Casimir bounds for Fe₉Ni as a ring of 10

Sites 1…9 are Fe³⁺ (s = 5/2); site 10 is Ni²⁺ (s = 1). H = Σ J Sᵢ·Sⱼ over 10 bonds (model values, cm⁻¹):
J = 20 on 1–2, 2–3, 3–4, 4–5, 5–6, 6–7, 7–8, 8–9
J = 16 on 1–10, 9–10
Bound E₀, the lowest of its 3.0×10⁷ energies, by splitting H into solvable pieces.

Bounds, including those in the coupled state's steps, are rounded outwards (lower ones down, upper ones up). Gaps, the slack and its shares come from the printed numbers.

If H is a sum of pieces, E₀ is at least the sum of their lowest eigenvalues. S(A) sums the spins on the sites A, so S(A)² = Σ s(s+1) + 2Σ Sᵢ·Sⱼ. Two such spins of sizes a and b, coupled to c (written a ⊗ b → c), have S(A)·S(B) = [c(c+1) − a(a+1) − b(b+1)]/2. Images are under (1 9)(2 8)(3 7)(4 6).

Minimizing each bond, E₀ ≥ −8×20×(5/2)×(5/2 + 1) − 2×16×1×(5/2 + 1) = −1512. That would need S₂·S(1,3) = −2×8.75 = −17.5, below its minimum −15.

A star is a site with some of its neighbours. A linear program shares the couplings among stars:
  20 S₂·S(1,3) ≥ −20×(5/2)×(5 + 1) = −300; likewise S₈·S(7,9)
  20 S₄·S(3,5) ≥ −20×(5/2)×(5 + 1) = −300; likewise S₆·S(5,7)
  16 S₁₀·S(1,9) ≥ −16×1×(5 + 1) = −96
So E₀ ≥ −2×300 − 2×300 − 96 = −1296.

Any state's mean energy bounds E₀ from above. A collinear state with 2, 4, 6, 8, 10 down satisfies every bond and gives −8×125 − 2×40 = −1080. In a coupled state Sᵢ acts as gᵢS(A) (projection theorem), with g = 1 at first. Joining A to B adds the energy K times the product S(A)·S(B), where K = Σ J gᵢgⱼ over the bonds between them:
  Align S(1,3) to 5: g = 1/2.
  Align S(8,10) to 7/2: g = 2/7 for s = 1 and 5/7 for s = 5/2.
  S(1,3) with S₂, 5 ⊗ 5/2 → 5/2: product (8.75 − 30 − 8.75)/2 = −15, K = 2×20×(1/2) = 20, energy −300; g scales by (30 − 15)/8.75 = 12/7 and −5/7.
  S(1,2,3) with S₅, 5/2 ⊗ 5/2 → 5: product (30 − 8.75 − 8.75)/2 = 6.25, K = 0, energy 0; g scales by 1/2 and 1/2.
  S(1,2,3,5) with S₄, 5 ⊗ 5/2 → 5/2: product (8.75 − 30 − 8.75)/2 = −15, K = 20×(3/7) + 20×(1/2) = 130/7, energy −1950/7; g scales by (30 − 15)/8.75 = 12/7 and −5/7.
  S(1…5) with S₇, 5/2 ⊗ 5/2 → 5: product (30 − 8.75 − 8.75)/2 = 6.25, K = 0, energy 0; g scales by 1/2 and 1/2.
  S(1…5,7) with S₆, 5 ⊗ 5/2 → 5/2: product (8.75 − 30 − 8.75)/2 = −15, K = 20×(3/7) + 20×(1/2) = 130/7, energy −1950/7; g scales by (30 − 15)/8.75 = 12/7 and −5/7.
  S(1…7) with S₉, 5/2 ⊗ 5/2 → 5: product (30 − 8.75 − 8.75)/2 = 6.25, K = 0, energy 0; g scales by 1/2 and 1/2.
  S(1…7,9) with S(8,10), 5 ⊗ 7/2 → 3/2: product (3.75 − 30 − 15.75)/2 = −21, K = 16×(2/7)×(108/343) + 20×(3/7)×(5/7) + 20×(1/2)×(5/7) + 16×(2/7)×(1/2) > 16.9904, energy < −356.79.
So E₀ ≤ −300 − 2×1950/7 − 356.79 < −1213.9, with S = 3/2.

method | certified E₀ | relative gap to −1255.4
10 bonds | ≥ −1512.0 | 20%
+ 10 stars | ≥ −1296.0 | 3.2%
+ mixtures of S(A)², S(B)², S(A)·S(B) (3 s) | ≥ −1296.0 | 3.2%
SDP, ⟨O†O⟩ ≥ 0 for O linear in the spins (25 moments, <0.1 s) | ≥ −1533.9 | 22%
SDP, O quadratic (560 moments, 1 s) | ≥ −1259.5 | 0.33%
collinear | ≤ −1080.0 | 14%
coupled | ≤ −1213.9 | 3.3%
matrix-product state (80 multiplets kept, S = 3/2, 3 s) | ≤ −1255.4 | 0

Uncertified ⟨Sᵢ·Sⱼ⟩, averaged over images, in the matrix-product state (coupled state in brackets): −7.56 (−7.50) on 1–2, −2.86 (−2.44) on 1–10, −7.11 (−6.96) on 2–3, −7.24 (−6.96) on 3–4, −7.19 (−6.96) on 4–5. The last split's slack, −1255.4 + 1296 = 40.6, divides among its pieces by how far their means in that state (from unrounded correlations) exceed their minima:
piece | mean | minimum | share with images
20 S₄·S(3,5) | −288.65 | −300 | 56%
20 S₂·S(1,3) | −293.4 | −300 | 33%
16 S₁₀·S(1,9) | −91.4 | −96 | 11%